How low can the lattice energy of rigid-ion AgLiO be, over all crystal structures?

Ions are modelled as classical hard spheres with central point charges: Ag⁺ of radius 1.15 Å, Li⁺ of radius 0.75 Å and O²⁻ of radius 1.4 Å. Two ions that don't overlap have the energy Z_i Z_j/r, with r in Å, so the unit is e²/(4πε₀ Å), about 14.4 eV. The radii only define a model, which needn't reproduce a real compound. Bound E₀, the infimum of the Ewald energy per formula unit over all periodic arrangements with the composition AgLiO, at any density and with any cell.

Bounds are rounded outwards (lower ones down, upper ones up), and the separate crystals' energies up. Gaps come from the printed bounds, as does the final percentage saved, which is rounded up.

Onsager spreads each charge over its ion's surface. By Newton's theorem no pair energy changes, and the total with the self-energies Z²/(2R) is a nonnegative field energy. So E₀ ≥ −(1/1.15 + 1/0.75 + 4/1.4)/2 ≈ −(0.86957 + 1.33333 + 2.85714)/2 ≥ −2.531. Shells of like sign may overlap, since that only lowers their repulsion. So the cations' shells can grow by δ if the anions' shrink by δ. The best δ solves 1/(1.15 + δ)² + 1/(0.75 + δ)² = 4/(1.4 − δ)², and δ = 0.06 gives E₀ ≥ −(1/1.21 + 1/0.81 + 4/1.34)/2 ≈ −(0.8264 + 1.2346 + 2.9851)/2 ≥ −2.524.

The contact distances are Ag–Ag 2.3, Ag–Li 1.9, Ag–O 2.55, Li–Li 1.5, Li–O 2.15, O–O 2.8, and the radius ratios are 0.82 and 0.54. Each structure type (or its antitype) below has its free parameters tuned within a range and is shrunk until ions touch. Only the nearest shells are listed.
type | O around Ag | O around Li | touching, to 0.5% | volume (Å³) | E, at most
PbFCl (c/a = 1.74) | 5 at 2.55, 1 at 3.41 | 4 at 2.15, 8 at 4.04 | Ag–O, Li–O | 35.0 | −2.1753
half-Heusler | 4 at 2.55, 12 at 4.88 | 4 at 2.55, 12 at 4.88 | Ag–O | 51.1 | −1.9759
The first is P4/nmm (origin choice 1) with a = 3.424 and c/a = 1.743, O at (0, 1/2, 0.218), Li at (0, 0, 0), Ag at (0, 1/2, 0.646). Separate crystals, (1/2) Ag₂O (fluorite type, −1.97599 each) + (1/2) Li₂O (fluorite type, −2.34362 each), give −2.1598.
The PbFCl type lies 0.3487 above the better smearing bound. No shells overlap in it, so all of that is field energy.

More generally, replace each pair energy by a smooth h_ij(r) that is no larger beyond contact. If the matrix of Fourier transforms ĥ_ij(k) is positive semidefinite, the sum of h over all pairs and self-pairs is a sum of squares over k, so E₀ ≥ −[h_AgAg(0) + h_LiLi(0) + h_OO(0)]/2. A semidefinite program takes h_ij as a Gaussian-smoothed pair energy plus a polynomial in r² times a Gaussian, and interval arithmetic verifies it. Its dual is the relaxed optimum, a set of neighbour shells (uncertified, and counted only above 0.02 neighbours) that no crystal need have. Gaps are relative to the best lattice energy found.
method | O touching Ag | O touching Li | h_AgAg(0), h_LiLi(0), h_OO(0) | lower bound | gap | seconds (per Gaussian width)
ionic radii | – | – | 0.86957, 1.33333, 2.85714 | −2.531 | 16% | –
shifted radii | – | – | 0.8264, 1.2346, 2.9851 | −2.524 | 16% | –
degree 3 | 3.99 | 8.19 | 0.7059, 1.0954, 2.8593 | −2.331 | 7.2% | 0.4
degree 7 | 4.28 | 6.76 | 0.722, 1.078, 2.739 | −2.2695 | 4.3% | 0.8
degree 15 | 4.23 | 6.54 | 0.7227, 1.0793, 2.7263 | −2.2642 | 4.1% | 1.4
degree 23 | 4.23 | 6.53 | 0.72251, 1.07901, 2.72654 | −2.2641 | 4.1% | 2.8
So −2.2641 ≤ E₀ ≤ −2.1753.

nearest shells | relaxed optimum | PbFCl type
Ag around Ag | 5.84 at 4.53, 8.46 at 5.24 | 4 at 2.98, 4 at 3.42
Li around Ag | 5.72 at 2.68, 8.82 at 4.01 | 4 at 2.72, 4 at 4.22
O around Ag | 4.23 at 2.55, 9.21 at 4.53 | 5 at 2.55, 1 at 3.41
Li around Li | 5.43 at 2.13, 13.2 at 3.53 | 4 at 2.42, 4 at 3.42
O around Li | 6.53 at 2.15, 15 at 4.03 | 4 at 2.15, 8 at 4.04
O around O | 12.2 at 3.36, 7.34 at 4.92 | 4 at 3.42, 4 at 3.55
Without the hard cores between like charges, the gap grows by less than a hundredth of itself.

So forming AgLiO from the separate crystals above can save at most 4.9% of their lattice energy.